The magnetization curve of the spin-1 XXZ chain

Each site n ∈ ℤ has a spin Sₙ of length 1 (ħ = 1), and

H = H₀ − h Sᶻ_total, with H₀ = Σₙ [SˣₙSˣₙ₊₁ + SʸₙSʸₙ₊₁ + 3 SᶻₙSᶻₙ₊₁].

Bound M, the ground state's Sᶻ per site, for h ≥ 0.

Bounds on energies, M and h are rounded outwards (lower ones down, upper ones up). Widths come from the printed bounds.

Let e(h) be the ground-state energy per site. At h = 4.5, the translates of

K = 0.16 (Sˣ₁Sˣ₂ + Sʸ₁Sʸ₂) + 0.34 (Sˣ₂Sˣ₃ + Sʸ₂Sʸ₃) + 0.34 (Sˣ₃Sˣ₄ + Sʸ₃Sʸ₄) + 0.16 (Sˣ₄Sˣ₅ + Sʸ₄Sʸ₅) + 0.54 Sᶻ₁Sᶻ₂ + 0.96 Sᶻ₂Sᶻ₃ + 0.96 Sᶻ₃Sᶻ₄ + 0.54 Sᶻ₄Sᶻ₅ − 0.48 Sᶻ₁ − 1.12 Sᶻ₂ − 1.3 Sᶻ₃ − 1.12 Sᶻ₄ − 0.48 Sᶻ₅

add up to H. The lowest sectors of K begin at −3.107 for total Sᶻ = −1 (45 states), −3.075 for 0 (51), −3.176 for 1 (45) and −3.064 for 2 (30). So e(4.5) ≥ −3.176.

Below, L ≤ e comes in the same way from clusters of up to seven spins, with optimized weights. These are separate certificates, which are not printed, and L(4.5) = −3.128 improves on the bound from K. A matrix-product state with ⟨H₀⟩ ≤ ε and magnetization m (both rounded safely) gives e ≤ U = ε − hm, rounded up. Reversing all spins shows that M ≥ 0 for h > 0. A ground state at h is a trial state at h′, so (h′ − h)M ≤ U(h) − L(h′), and the best h′ on each side gives the last column. A cluster certificate proves M = 1 for h > 8.001.

h | ε | m | U | L | proved M
0 | −3.11272 | 0 | −3.11272 | −3.113 | within ±0.0011
0.75 | −3.11272 | 0 | −3.11272 | −3.11349 | 0 to 0.0030
1.5 | −3.1127 | 0 | −3.1127 | −3.1149 | 0 to 0.0050
2.25 | −3.1127 | 0 | −3.1127 | −3.1173 | 0 to 0.0068
3 | −3.1127 | 0 | −3.1127 | −3.1201 | 0 to 0.011
3.75 | −3.1127 | 0 | −3.1127 | −3.124 | 0 to 0.021
4.5 | −3.1127 | 0 | −3.1127 | −3.128 | 0 to 0.11
5.25 | −1.1165 | 0.3896 | −3.1619 | −3.188 | 0.04 to 0.53
6 | −0.0481 | 0.5806 | −3.5317 | −3.558 | 0.45 to 0.67
6.75 | 0.6522 | 0.6909 | −4.0113 | −4.034 | 0.60 to 0.76
7.5 | 1.4297 | 0.7997 | −4.568 | −4.579 | 0.71 to 0.91
8.25 | 3 | 1 | −5.25 | −5.25 | 1

The trial energy −3.11272 exceeds L(4.5) by at most 0.0153, so M ≤ 0.0153/(4.5 − h) below 4.5. For 0 < h ≤ 3.375, this keeps M within 0 to 0.014. The trial state at h = 0 has, averaged over n, ⟨SˣₙSˣₙ₊₁ + SʸₙSʸₙ₊₁⟩ = −0.229 and ⟨SᶻₙSᶻₙ₊₁⟩ = −0.961.

At h = 2.25, the rows 0 and 4.5 give (−3.113 + 3.1127)/2.25 ≤ M ≤ (−3.1127 + 3.128)/2.25. That interval depends on the cluster as follows. The row S₁…S₅ beats the −3.176 of K on the same cluster, because K has simple weights in place of the optimal ones.

cluster | L(0) | L(4.5) | M(2.25) | width, as a part of saturation | time
S₁S₂ | −3.562 | −3.562 | 0 to 0.20 | 20% | 0.02 s
S₁S₂S₃ | −3.171 | −3.246 | 0 to 0.060 | 6.0% | 0.04 s
S₁…S₄ | −3.126 | −3.158 | 0 to 0.021 | 2.1% | 0.06 s
S₁…S₅ | −3.1148 | −3.144 | 0 to 0.014 | 1.4% | 0.2 s
S₁…S₆ | −3.11352 | −3.133 | 0 to 0.0091 | 0.91% | 0.7 s
up to 7 spins | −3.113 | −3.128 | 0 to 0.0068 | 0.68% | 2 s

The rounded table can't prove an exactly flat plateau, but it limits how wide one can be. A state of magnetization M has ⟨H₀⟩ ≥ L + hM for every row of the first table. To be a ground state it must lie at or below every trial energy, which is possible only between the fields listed here for chosen values of M.

M | ⟨H₀⟩ ≥ | lowest h | highest h
0 | −3.113 | 0 | (−1.1165 + 3.113)/0.3896 ≤ 5.13
1/2 | −0.558 | (−0.558 + 3.11272)/0.5 ≥ 5.10 | (−0.0481 + 0.558)/(0.5806 − 0.5) ≤ 6.33